Making a bootstrap see the offset charge of a Cooper-pair box with Josephson energy −2 cos φ + 2 cos 3φ

An island has H = 4(n − g)² + V in units of e²/2C, with V = −2 cos φ + 2 cos 3φ and offset charge g = 0.1. The phase has period 2π, and n = −i d/dφ counts Cooper pairs, with no cut-off. Bound the ground energy E₀.

Bounds, including those on ε and the shift, are rounded outwards (lower ones down, upper ones up). Gaps and percentages come from the printed numbers.

The charging energy is 4n² − 0.8n + 0.04. With u = exp(iφ), n − g has the same commutators as n, so squares alone can't prove more than the ground energy at g = 0. But charges are integers, which makes P = n(n − 1) nonnegative.

The bound that ignores the offset is min ε, where ε is the local energy of any exp F at g = 0. Take
  F = 0.27 cos φ − 0.05 cos 3φ
  ∂F = −0.27 sin φ + 0.15 sin 3φ
  ε = −0.1908 − 0.92 cos φ + 0.3078 cos 2φ + 0.2 cos 3φ − 0.162 cos 4φ + 0.045 cos 6φ
A sum of squares proves ε ≥ −0.93, so E₀ ≥ −0.93. On the charge states −1, 0, 1, 3,
  H = [4.84, −1, 0, 0; −1, 0.04, −1, 1; 0, −1, 3.24, 0; 0, 1, 0, 33.64],
and the vector (0.19, 1, 0.27, −0.03) gives E₀ ≤ −0.449.

Level L imposes ⟨O†O⟩ ≥ 0 on products of up to L of V's exponentials, or up to L − 1 and one charge, and ⟨O†PO⟩ ≥ 0 on products of up to L − 1. The duals are checked exactly. The gap is the distance to the best upper bound, relative to the shift E₀(g) − E₀(0) ≈ 0.0258.

L | free moments | lower bound without P | with P | gap | seconds
1 | 9 | −0.934 | −0.934 | 18 | 0.02
2 | 26 | −0.5035 | −0.4833 | 0.31 | 0.04
3 | 44 | −0.501166 | −0.475361 | 0.0017 | 0.1
4 | 62 | −0.50116357 | −0.47531621 | 4.3×10⁻⁶ | 0.4

A trial state with |n| ≤ 30 gives E₀ ≤ −0.47531610. At g = 0, the last bound without P and a similar trial state put E₀(0) in [−0.50116357, −0.50116356], so the shift lies in [0.02584735, 0.02584747]. At level 2 the heaviest term with P is about 0.62 O†PO, with O ≈ 1 − 0.1u − 0.2u⁻¹, rounded to tenths and without any smaller terms.

kept at level 3 (selected cases) | lower bound | part of the full gain
no P | −0.50117 | 0%
only ⟨P⟩ ≥ 0 | −0.50117 | 0%
⟨O†PO⟩ with up to one exponential | −0.48084 | 78.8%
everything | −0.47537 | 100%

The last optimum without P has ⟨n⟩ = g and ⟨n(n − 1)⟩ = 0.013, so ⟨P⟩ ≥ 0 by itself doesn't exclude it.

As the offset varies:

g | E₀, from level 3 and a trial state
0.2 | [−0.40237, −0.40225]
0.3 | [−0.29827, −0.29798]
0.4 | [−0.19726, −0.19711]
0.5 | [−0.15315, −0.15296]